XY trigonal bipyramid of five spins with a mode that reaches three spins

With Pauli matrices X, Y, Z, and no cut-off on the quanta, whose energy is the unit,
H = h + a†a + gV(a + a†), g = 0.6,
h = 0.25(X₁X₂ + Y₁Y₂ + X₁X₃ + Y₁Y₃ + X₁X₄ + Y₁Y₄ + X₁X₅ + Y₁Y₅ + X₂X₃ + Y₂Y₃ + X₂X₄ + Y₂Y₄ + X₂X₅ + Y₂Y₅ + X₃X₄ + Y₃Y₄ + X₃X₅ + Y₃Y₅),
V = X₂ + X₃ + X₅.
Enclose the lowest energy E.

Bounds are rounded outwards (lower ones down, upper ones up). Gaps come from the printed numbers.

h has the lowest level −1.207. With |A|² = A†A, dropping |a + gV|² leaves h − 0.36V² ≥ −3.649, where
V² = 3 + 2(X₂X₃ + X₂X₅ + X₃X₅).
The bound ignores the commutators
C = [h, V] = −0.5i(Y₁Z₂ + Y₁Z₃ + Y₁Z₅ + Y₂Z₃ + Z₂Y₃ + Z₂Y₄ + Y₂Z₅ + Z₂Y₅ + Z₃Y₄ + Y₃Z₅ + Z₃Y₅),
D = [V, C] = −Y₁Y₂ − Y₁Y₃ − Y₁Y₅ − Y₂Y₄ − Y₃Y₄ − 2(Y₂Y₃ − Z₂Z₃ + Y₂Y₅ − Z₂Z₅ + Y₃Y₅ − Z₃Z₅),
C†C = 2.75 + Y₁Y₂ + Y₁Y₃ + Y₁Y₄ + Y₁Y₅ + Z₂Z₅ + Z₃Z₅ + Y₄Y₅ + 0.5(X₂X₃ + Y₂Y₃ + Y₂Y₄ + X₂X₅ + Y₂Y₅ + Y₃Y₄ + X₃X₅ + Y₃Y₅) + 1.5Z₂Z₃ + Y₁Z₂Z₃Y₄ + Y₁Y₂Z₃Z₅ + Y₁Z₂Y₃Z₅ + Y₁Z₂Z₃Y₅ + Z₂Z₃Y₄Y₅ + 0.5(Y₁Z₂Y₄Z₅ + Y₁Z₃Y₄Z₅ + Y₂Z₃Y₄Z₅ + Z₂Y₃Y₄Z₅).

Eigenstates have ⟨[H, Va]⟩ = ⟨(C − V)a − gV²⟩ = 0. Adding cg times this and its adjoint turns the square into |a + g(1 − c)V − gcC|², and leaves h − g²[(1 + c²)V² − c(1 − c)D + c²C†C]. Its lowest level, a lower bound on E for any c, is at least −3.635 at c = 0.02, −3.630 at 0.03, −3.625 at 0.05, −3.635 at 0.1 and −3.678 at 0.15 (near the best of eleven values tried, 10 ms in all). For c = 0.05 the operator is
h − 0.3609V² + 0.0171D − 0.0009C†C = −1.085175 + 0.25(X₁X₂ + X₁X₃ + X₁X₄ + X₁X₅ + X₂X₄ + X₃X₄) + 0.232(Y₁Y₂ + Y₁Y₃ + Y₁Y₅) + 0.2491Y₁Y₄ − 0.47225(X₂X₃ + X₂X₅ + X₃X₅) + 0.21535(Y₂Y₃ + Y₂Y₅ + Y₃Y₅) + 0.03285Z₂Z₃ + 0.23245(Y₂Y₄ + Y₃Y₄) + 0.0333(Z₂Z₅ + Z₃Z₅) − 0.0009Y₄Y₅ − 0.0009(Y₁Z₂Z₃Y₄ + Y₁Y₂Z₃Z₅ + Y₁Z₂Y₃Z₅ + Y₁Z₂Z₃Y₅ + Z₂Z₃Y₄Y₅) − 0.00045(Y₁Z₂Y₄Z₅ + Y₁Z₃Y₄Z₅ + Y₂Z₃Y₄Z₅ + Z₂Y₃Y₄Z₅).

The adiabatic bound works with the coordinate q = (a + a†)/2 instead. The zero-point energy of an oscillator of frequency κ gives a†a ≥ (1 − κ²)q² − (1 − κ)/2, and what is left can be minimized at each q. The lowest level of h + 1.2qV is concave in q, so it lies above its chords, and its slope is at most 3.6 in size. At q = 0, ±0.4, …, ±2.4 it is at least −1.208, −2.01, −3.31, −4.703, −6.118, −7.543, −8.972. With κ = 0.1 the worst piece is −0.418 − 3.5625q + 0.99q² − 0.45, at q ≈ 1.799, so E ≥ −4.073. A finer and wider grid gives −4.072 at κ = 0.1, and a coherent state at q = 1.8 gives E ≤ −3.589.

Ritz gives −1.905 with 1 quantum, −2.544 with 2, −3.228 with 4, −3.574 with 8 and −3.5943940 with 16. From below, E ≥ x if every 32×32 pivot Fₙ = h + n − x − (n + 1)g²VFₙ₊₁⁻¹V is positive, where a completed square shows Fₙ ≥ n/2 for large n. With that and Ritz at 30 quanta, E is in [−3.5943947, −3.5943946] (50 ms). Relative to the shift from h's level (≈ 2.39) the gaps are 2.3% (square), 1.3% (commutator) and 20% (adiabatic).

uncertified means | h | V² | D | C†C
lowest level at c = 0 | −0.52 | 8.68 | 2.29 | 3.14
at c = 0.05 | −0.49 | 8.75 | 1.75 | 3.34
Ritz state, with ⟨a†a⟩ ≈ 3.2 | −0.43 | 8.86 | 1.07 | 3.83

As g varies, with the lower bounds on the left:
g | square | commutator (c) | adiabatic (κ) | E | coherent state
0.15 | −1.256 | −1.249 (0.2) | −1.390 (0.8) | [−1.240, −1.239] | −1.220
0.3 | −1.517 | −1.489 (0.15) | −1.774 (0.35) | [−1.445, −1.444] | −1.378
0.45 | −2.317 | −2.285 (0.1) | −2.689 (0.15) | [−2.240, −2.239] | −2.224
0.6 | −3.649 | −3.625 (0.05) | −4.072 (0.1) | [−3.595, −3.594] | −3.589
0.9 | −7.630 | −7.616 (0.03) | −8.093 (0.05) | [−7.601, −7.600] | −7.599
1.2 | −13.273 | −13.265 (0.02) | −13.755 (0) | [−13.256, −13.255] | −13.245